Ground state of 18 particles with the Yukawa repulsion exp(−2r)/r on an oblate spheroid

18 identical classical particles lie on the spheroid ρ² + (z/0.25)² = 1 (ρ is the distance from the z axis). Each of the 153 pairs adds v = exp(−2r)/r, with r the straight-line distance. Enclose the lowest energy E₀ over all configurations.

Bounds are rounded outwards (lower ones down, upper ones up). Gaps come from the printed bounds.

The tangent in r² at r = 1.46 gives v ≥ 0.10934 − 0.033968r² (rounded outwards). All points lie in a ball of squared radius 1, so Σ_pairs r² ≤ 324, and E₀ ≥ 5.7. A regular 18-gon at ρ = 1 has the distances 0.347, 0.684, 1, 1.286, 1.532, 1.732, 1.879, 1.97, 2. Unrounded, they give v = 1.438, 0.3722, 0.1353, 0.05947, 0.03048, 0.01807, 0.01240, 0.009882, 0.009158, so E₀ ≤ 37.45.

The best of 600 numerical descents (point group D3d), with its particles grouped by place on the meridian, and with distances and energies from the unrounded positions:
particles | ρ | z | azimuths φ (°) | nearest r | Σv within
3 | 0.445 | 0.224 | 45 165 285 | 0.625 | 0.834
12 | 1 | −0.005 to 0.005 | 0 30 60 90 120 150 180 210 240 270 300 330 | 0.515 | 10.764
3 | 0.445 | −0.224 | 105 225 345 | 0.625 | 0.834
Pairs between rows add 6.075 (1 with 2), 3.101 (1 with 3), 6.075 (2 with 3). The total, verified and rounded up, gives E₀ ≤ 27.683.

Let K(x, x′) = Σ_m K_m(s, s′) cos m(φ − φ′), s being the place on the meridian. If each K_m is a positive semidefinite form in a few functions of s, then Σ_ij K, with i = j included, is a sum of squares. Subtracting it and sharing the one-body terms among the pairs gives E₀ ≥ 153 min [v − 2K(x, x′) + W(x) + W(x′)] with W = −K(x, x)/17. With functions adapted to the trial configuration above, a semidefinite program picks K at sampled positions, and the minimum is then bounded rigorously on small cells that cover all positions. Its dual, the relaxed optimum, is a pair distribution that no configuration need have. The table gives its (uncertified) particle count and mean z in zones cut midway between the rows above. Gaps are relative to 18a|v′(a)| = 25.3, with a = 0.515 the median nearest distance.
functions for m = 0, 1, … | relaxed optimum | lower bound | gap | seconds
4 1 1 1 1 | 1.27 at 0.24, 15.48 at ≈0, 1.25 at −0.24 | 20.57 | 28% | 7.1
5 3 2 1 1 1 | 1.42 at 0.24, 15.12 at ≈0, 1.46 at −0.24 | 24.05 | 14% | 7.1
7 5 4 3 2 1 1 1 1 | 2.37 at 0.23, 13.25 at ≈0, 2.38 at −0.23 | 26.903 | 3.1% | 8.4
10 7 7 5 5 3 3 3 2 1 1 1 | 2.72 at 0.23, 12.56 at ≈0, 2.72 at −0.23 | 27.592 | 0.36% | 19
12 11 9 9 7 7 6 5 4 3 3 3 2 1 1 1 1 | 2.73 at 0.23, 12.55 at ≈0, 2.72 at −0.23 | 27.594 | 0.35% | 27

A harmonic costs nothing on a thin ring where its own sum vanishes. On the trial's largest row, the unrounded angles give Σ_ij cos m(φ − φ′) = 0, 0, 0, 0, 0, 0.01, 0, 0, 0, 0, 0, 143.95, 0, 0 for m = 1 to 14. Of the best kernel's gap of 0.089 (with shares from unrounded values), 27% is the trial's Σ_ij K, led by m = 0 (27%). Passing from sampled positions to whole cells loses 31%, and the rest is pairs above the minimum.

The number n of particles with |z| < 0.25 cos(9π/32) ≈ 0.159 is 12 in the trial and 12.55 in the best kernel's relaxed optimum. Once n is fixed, pairs with two, one or no particles there can have separate minima. For n = 12 a new kernel gives 66 × 0.171995 + 72 × 0.181658 + 15 × 0.215299 ≥ 27.660. One more kernel is made for n = 0 to 11 together and one for n = 13 to 18 together (43 s in all), and each n takes the best bound from any kernel, the earlier ones included:
n | E, at least
0 to 9 | 29.128
10 | 28.612
11 | 28.097
12 | 27.660
13 | 27.617
14 | 27.800
15 to 18 | 27.960
Bounds above 27.683 rule out all but n = 12 and 13 for a ground state. In all, 27.617 ≤ E₀ ≤ 27.683, a gap of 0.26% against the tangent's 87%.